Stark shift of 4-vinylpyrimidine at 2 kV/cm

Treat 4-vinylpyrimidine (SMILES C=Cc1ccncn1), with the dihedral N–C–C–C near 0°, as a rigid rotor with principal axes a, b and c, ignoring nuclear spin and any torsion or inversion (whose tunnelling can average away a component of a real dipole). Its calculated dipole (B3LYP/def2-SVPD) is 1.4 D along the a axis and 1.98 D along the b axis. With no angular momentum about the field, a state is a function of the field's direction n = (x, y, z) in the frame (a, b, c). In GHz, with its rounded rotational constants, a coupling of 0.5034 per D·kV/cm and L = −i n×∇ on the unit sphere,

H = 5.57 L_x² + 1.62 L_y² + 1.26 L_z² − 1.41x − 1.99y.

Bound its lowest eigenvalue E, and how well 2 kV/cm orients the dipole. All claims are about this model, not about experiment.

Bounds, including derived ones and any figure marked "at least", are rounded outwards (lower ones down, upper ones up), and the field term's minimum is rounded down. Gaps and percentages come from the printed bounds.

The field term alone gives E ≥ −2.43890. To use the kinetic energy, take Barta's bound E ≥ min Hψ/ψ with ψ = exp(k·n). The linear part of this local energy is (2.88k_x − 1.41)x + (6.83k_y − 1.99)y, when k_z = 0, and the rest is −5.57(n×k)_x² − 1.62(n×k)_y² − 1.26(n×k)_z². Cancelling the linear part, with k ≈ (0.49, 0.291, 0), proves E ≥ −0.862. The better choice k = (0.36, 0.25, 0) has

Hψ/ψ ≈ −0.3732x − 0.2825y − 0.0788x² + 0.2268xy − 0.1633y² − 0.5581z².

Add 0.559(x² + y² + z² − 1), which is zero, and complete the squares:

0.4803(x + 0.2361y − 0.3885)² + 0.3689(y − 0.2634)² + 0.000923z² − 0.6571.

Done in exact fractions, this gives E ≥ −0.658.

From above, k = (0.44, 0.28, 0) has |⟨n⟩| = coth 2|k| − 1/(2|k|) = 0.324829, with |k| = 0.521536, and energy (0.324829/0.521536)(1.44·0.44² + 3.415·0.28² − 1.41·0.44 − 1.99·0.28). Hence E ≤ −0.3930.

For a convergent ladder, keep the spherical harmonics up to J, and within the rest replace the field term by its minimum, about −2.43890. That lowers H and leaves only shell J + 1 coupled; higher shells lie above 1.26(J + 2)(J + 3) − 2.43890. At J = 0 the coupled levels solve E = −1.41²/[3(0.441 − E)] − 1.99²/[3(4.391 − E)], the rest of shell 1 lies at 4.751, and the bound is the least of all these.

J | lower | Ritz (upper) | gap/|E| | time
0 | −0.80 | 0 | 202% | 7 ms
1 | −0.398 | −0.385 | 3.3% | 6 ms
2 | −0.395390 | −0.395337 | 0.013% | 6 ms
3 | −0.39538433 | −0.39538424 | 2.3×10⁻⁵% | 7 ms
4 | −0.39538433 | −0.39538432 | 2.5×10⁻⁶% | 9 ms

So the exponentials miss E by 66% from below and 0.60% from above, and the ladder passes them at J = 1 and J = 2. Second-order perturbation theory, −(1.41²/2.88 + 1.99²/6.83)/3 = −0.4234, is too low by at least 0.027. Harmonic libration about the field, with quanta 2.479 and 4.553, gives half their sum less 2.43890, or 1.0771, too high by at least 1.4. Taken alone, the dipole along a gives [−0.21814, −0.21813] and the dipole along b gives [−0.18978, −0.18977]; their sum is too low by at least 0.012.

E is concave in the field, and its slope against the relative field is −√(1.41² + 1.99²)⟨cos⟩, for the angle between dipole and field. At 1.98 and 2.02 kV/cm it is at least −0.387986 and −0.402842, against at most −0.395384 midway. So (−0.387986 + 0.395384)/0.01 ≤ √(1.41² + 1.99²)⟨cos⟩ ≤ (−0.395384 + 0.402842)/0.01, and for 4-vinylpyrimidine ⟨cos⟩ lies in [0.3033, 0.3058]. The last Ritz state has ⟨n⟩ = (0.279, 0.176, 0), uncertified, for a dipole along (0.578, 0.816, 0). The next eigenvalue of this H, 2.88 above E without a field, lies in [2.902968, 2.902969] by the last row's matrices, which is 3.29835 to 3.29836 above it.

Gaps and ratios use the printed bounds unless stated. Intermediate decimals and uncertified values are each rounded from full precision. The comparisons with E use the table's best bounds, which are tighter than the worked exponentials'.